Bazley against Temple for masses 1.2, 1 and 50 and charges −3/2, −1 and 10

In the 3D continuum (ħ = 1), three particles with masses 1.2, 1 and 50 and charges −3/2, −1 and 10 have
H = 5p₁²/12 + p₂²/2 + p₃²/100 + 3/(2r₁₂) − 15/r₁₃ − 10/r₂₃.
E is the bottom of the spectrum at zero total momentum.

Final and intermediate bounds are rounded outwards (lower ones down, upper ones up), with the masses around a fixed centre rounded up. Gaps come from the printed bounds.

1. Bazley's projection. Since p₃² = (p₁ + p₂)² = p₁²/2 − p₂² + 2((1/2)p₁ + p₂)², the kinetic energy is at least that of masses 1.19 and 1.03 around a fixed centre. Without 3/(2r₁₂) the ground state is exp(−17.85r₁₃ − 10.3r₂₃), at −1071/8 − 103/2 = −1483/8, and the next level is 309/8 higher. That alone gives E ≥ −185.38. The bare ground state has ⟨r₁₂⟩ = 3/35.7 + 3/20.6 − (3·17.85² + 7·17.85·10.3 + 3·10.3²)/(2·28.15³) ≤ 0.1723, so by Cauchy–Schwarz 3/(2r₁₂) is at least (3/2)/0.1723 times its projector. That lifts this one state and leaves the next level where it is.
E ≥ −1483/8 + min((3/2)/0.1723, 309/8) ≥ −176.67. It also shows that H's second level is at least −146.75.

2. Unscreened exponents. For ψ = exp(−17.6r₁₃ − 9.8r₂₃),
Hψ/ψ = −271717/1500 + 7/(375r₁₃) − 0.004/r₂₃ + 3/(2r₁₂) − 3.4496·cos θ, with θ the angle at 3.
1/r₁₃ has mean and standard deviation 17.6, and 1/r₂₃ has 9.8; cos θ has mean 0 and variance 1/3. These are independent. Particle 2's cloud has the potential 1/r − (9.8 + 1/r)e^(−19.6r), and ⟨1/r₁₂²⟩ = ∫k dk/((1 + k²/1239.04)(1 + k²/384.16))².
⟨1/r₁₂⟩ = 17.6·9.8·(17.6² + 3·17.6·9.8 + 9.8²)/27.4³ ≈ 7.74108
⟨1/r₁₂²⟩ = 2·172.48²·405.8/213.72² − 8·172.48⁴·ln(17.6/9.8)/213.72³ ≈ 103.935, so Var(1/r₁₂) ≈ 44.011
⟨1/(r₁₂r₁₃)⟩ = 17.6²·9.8·37.2/27.4² ≈ 150.416, so their covariance is about 14.173
⟨1/(r₁₂r₂₃)⟩ = 9.8²·17.6·45/27.4² ≈ 101.316, so their covariance is about 25.453
⟨cos θ/r₁₂⟩ = 172.48²/27.4³ ≈ 1.4462
H's mean is −271717/1500 + (7/375)·17.6 − 0.004·9.8 + (3/2)·7.74108, between −169.25 and −169.24, so E ≤ −169.24. Its variance, about ((7/375)·17.6)² + (0.004·9.8)² + 3.4496²/3 + (9/4)·44.011 + 0.056·14.173 − 0.012·25.453 − 10.3488·1.4462, is at most 88.63.
Temple's inequality, mean − variance/(second level − mean), gives E ≥ −169.25 − 88.63/(169.24 − 146.75) ≥ −173.20.

3. Screened exponents. For ψ = exp(−17.4r₁₃ − 9r₂₃),
Hψ/ψ = −170.4876 − 0.152/r₁₃ − 0.82/r₂₃ + 3/(2r₁₂) − 3.132·cos θ.
1/r₁₃ has mean and standard deviation 17.4, and 1/r₂₃ has 9.
⟨1/r₁₂⟩ = 17.4·9·(17.4² + 3·17.4·9 + 9²)/26.4³ ≈ 7.26464
⟨1/r₁₂²⟩ = 2·156.6²·383.76/221.76² − 8·156.6⁴·ln(17.4/9)/221.76³ ≈ 91.9023, so Var(1/r₁₂) ≈ 39.127
⟨1/(r₁₂r₁₃)⟩ = 17.4²·9·35.4/26.4² ≈ 138.400, so their covariance is about 11.995
⟨1/(r₁₂r₂₃)⟩ = 9²·17.4·43.8/26.4² ≈ 88.5728, so their covariance is about 23.191
⟨cos θ/r₁₂⟩ = 156.6²/26.4³ ≈ 1.3328
H's mean is −170.4876 − 0.152·17.4 − 0.82·9 + (3/2)·7.26464, between −169.62 and −169.61, so E ≤ −169.61. Its variance, about (0.152·17.4)² + (0.82·9)² + 3.132²/3 + (9/4)·39.127 − 0.456·11.995 − 2.46·23.191 − 9.396·1.3328, is at most 77.73.
Temple's inequality gives E ≥ −169.62 − 77.73/(169.61 − 146.75) ≥ −173.03.

4. Retuned exponents, aimed at Temple's bound. For ψ = exp(−17.5r₁₃ − 9.4r₂₃),
Hψ/ψ = −1317977/7500 − 1/(15r₁₃) − 0.412/r₂₃ + 3/(2r₁₂) − 3.29·cos θ.
1/r₁₃ has mean and standard deviation 17.5, and 1/r₂₃ has 9.4.
⟨1/r₁₂⟩ = 17.5·9.4·(17.5² + 3·17.5·9.4 + 9.4²)/26.9³ ≈ 7.50543
⟨1/r₁₂²⟩ = 2·164.5²·394.61/217.89² − 8·164.5⁴·ln(17.5/9.4)/217.89³ ≈ 97.8906, so Var(1/r₁₂) ≈ 41.559
⟨1/(r₁₂r₁₃)⟩ = 17.5²·9.4·36.3/26.9² ≈ 144.413, so their covariance is about 13.068
⟨1/(r₁₂r₂₃)⟩ = 9.4²·17.5·44.4/26.9² ≈ 94.8795, so their covariance is about 24.328
⟨cos θ/r₁₂⟩ = 164.5²/26.9³ ≈ 1.3902
H's mean is −1317977/7500 − (1/15)·17.5 − 0.412·9.4 + (3/2)·7.50543, between −169.52 and −169.51, so E ≤ −169.51. Its variance, about ((1/15)·17.5)² + (0.412·9.4)² + 3.29²/3 + (9/4)·41.559 − 0.2·13.068 − 1.236·24.328 − 9.87·1.3902, is at most 67.08.
Temple's inequality gives E ≥ −169.52 − 67.08/(169.51 − 146.75) ≥ −172.47.

Result: −172.47 ≤ E ≤ −169.61. Relative to the trial state's total binding, 169.61, the gaps are 9.3% (no repulsion), 4.2% (Bazley), 2.1% (Temple, unscreened exponents), 2.0% (Temple, screened exponents) and 1.7% (Temple, retuned exponents). A large basis gives −169.69 (uncertified), 2.78 above the lower bound and 0.08 below the upper. By Eckart's inequality, the ground state's weight in exp(−17.4r₁₃ − 9r₂₃) is at least (169.61 − 146.75)/(172.47 − 146.75) ≥ 0.88.

Second case. Three particles with masses 1.2, 1 and 50 and charges −1, −1 and 20 have
H = 5p₁²/12 + p₂²/2 + p₃²/100 + 1/r₁₂ − 20/r₁₃ − 20/r₂₃.

1. Bazley's projection. Since p₃² = (p₁ + p₂)² = p₁²/5 − p₂²/4 + (5/4)(0.8p₁ + p₂)², the kinetic energy is at least that of masses 1.20 and 1.01 around a fixed centre. Without 1/r₁₂ the ground state is exp(−24r₁₃ − 20.2r₂₃), at −240 − 202 = −442, and the next level is 303/2 higher. That alone gives E ≥ −442. The bare ground state has ⟨r₁₂⟩ = 3/48 + 3/40.4 − (3·24² + 7·24·20.2 + 3·20.2²)/(2·44.2³) ≤ 0.1001, so by Cauchy–Schwarz 1/r₁₂ is at least 1/0.1001 times its projector.
E ≥ −442 + min(1/0.1001, 303/2) ≥ −432.01. It also shows that H's second level is at least −290.5.

2. Unscreened exponents. For ψ = exp(−23.4r₁₃ − 19.6r₂₃),
Hψ/ψ = −429.5472 − 0.032/r₁₃ − 0.008/r₂₃ + 1/r₁₂ − 9.1728·cos θ, with θ the angle at 3.
1/r₁₃ has mean and standard deviation 23.4, and 1/r₂₃ has 19.6; cos θ has mean 0 and variance 1/3. These are independent. Particle 2's cloud has the potential 1/r − (19.6 + 1/r)e^(−39.2r), and ⟨1/r₁₂²⟩ = ∫k dk/((1 + k²/2190.24)(1 + k²/1536.64))².
⟨1/r₁₂⟩ = 23.4·19.6·(23.4² + 3·23.4·19.6 + 19.6²)/43³ ≈ 13.311734
⟨1/r₁₂²⟩ = 2·458.64²·931.72/163.4² − 8·458.64⁴·ln(23.4/19.6)/163.4³ ≈ 302.89775, so Var(1/r₁₂) ≈ 125.70
⟨1/(r₁₂r₁₃)⟩ = 23.4²·19.6·62.6/43² ≈ 363.35004, so their covariance is about 51.855
⟨1/(r₁₂r₂₃)⟩ = 19.6²·23.4·66.4/43² ≈ 322.81906, so their covariance is about 61.909
⟨cos θ/r₁₂⟩ = 458.64²/43³ ≈ 2.6457
H's mean is −429.5472 − 0.032·23.4 − 0.008·19.6 + 13.311734, between −417.15 and −417.14, so E ≤ −417.14. Its variance, about (0.032·23.4)² + (0.008·19.6)² + 9.1728²/3 + 125.70 − 0.064·51.855 − 0.016·61.909 − 18.3456·2.6457, is at most 101.5.
Temple's inequality, mean − variance/(second level − mean), gives E ≥ −417.15 − 101.5/(417.14 − 290.5) ≥ −417.96.

3. Screened exponents. For ψ = exp(−23r₁₃ − 19.2r₂₃),
Hψ/ψ = −775712/1875 − 28/(75r₁₃) − 0.416/r₂₃ + 1/r₁₂ − 8.832·cos θ.
1/r₁₃ has mean and standard deviation 23, and 1/r₂₃ has 19.2.
⟨1/r₁₂⟩ = 23·19.2·(23² + 3·23·19.2 + 19.2²)/42.2³ ≈ 13.05936
⟨1/r₁₂²⟩ = 2·441.6²·897.64/160.36² − 8·441.6⁴·ln(23/19.2)/160.36³ ≈ 291.5387, so Var(1/r₁₂) ≈ 120.99
⟨1/(r₁₂r₁₃)⟩ = 23²·19.2·61.4/42.2² ≈ 350.1873, so their covariance is about 49.822
⟨1/(r₁₂r₂₃)⟩ = 19.2²·23·65.2/42.2² ≈ 310.4224, so their covariance is about 59.683
⟨cos θ/r₁₂⟩ = 441.6²/42.2³ ≈ 2.5949
H's mean is −775712/1875 − (28/75)·23 − 0.416·19.2 + 13.05936, between −417.23 and −417.22, so E ≤ −417.22. Its variance, about ((28/75)·23)² + (0.416·19.2)² + 8.832²/3 + 120.99 − (56/75)·49.822 − 0.832·59.683 − 17.664·2.5949, is at most 151.9.
Temple's inequality gives E ≥ −417.23 − 151.9/(417.22 − 290.5) ≥ −418.43.

4. Retuned exponents, aimed at Temple's bound. For ψ = exp(−23.4r₁₃ − 19.5r₂₃),
Hψ/ψ = −427.5531 − 0.032/r₁₃ − 0.11/r₂₃ + 1/r₁₂ − 9.126·cos θ.
1/r₁₃ has mean and standard deviation 23.4, and 1/r₂₃ has 19.5.
⟨1/r₁₂⟩ = 23.4·19.5·(23.4² + 3·23.4·19.5 + 19.5²)/42.9³ ≈ 13.27348
⟨1/r₁₂²⟩ = 2·456.3²·927.81/167.31² − 8·456.3⁴·ln(23.4/19.5)/167.31³ ≈ 301.1867, so Var(1/r₁₂) ≈ 125.00
⟨1/(r₁₂r₁₃)⟩ = 23.4²·19.5·62.4/42.9² ≈ 362.0231, so their covariance is about 51.424
⟨1/(r₁₂r₂₃)⟩ = 19.5²·23.4·66.3/42.9² ≈ 320.5413, so their covariance is about 61.708
⟨cos θ/r₁₂⟩ = 456.3²/42.9³ ≈ 2.6371
H's mean is −427.5531 − 0.032·23.4 − 0.11·19.5 + 13.27348, between −417.18 and −417.17, so E ≤ −417.17. Its variance, about (0.032·23.4)² + (0.11·19.5)² + 9.126²/3 + 125.00 − 0.064·51.424 − 0.22·61.708 − 18.252·2.6371, is at most 92.93.
Temple's inequality gives E ≥ −417.18 − 92.93/(417.17 − 290.5) ≥ −417.92.

Result: −417.92 ≤ E ≤ −417.22. Relative to the trial state's total binding, 417.22, the gaps are 5.9% (no repulsion), 3.5% (Bazley), 0.18% (Temple, unscreened exponents), 0.29% (Temple, screened exponents) and 0.17% (Temple, retuned exponents). A large basis gives −417.28 (uncertified). By Eckart's inequality, the ground state's weight in exp(−23r₁₃ − 19.2r₂₃) is at least (417.22 − 290.5)/(417.92 − 290.5) ≥ 0.9945.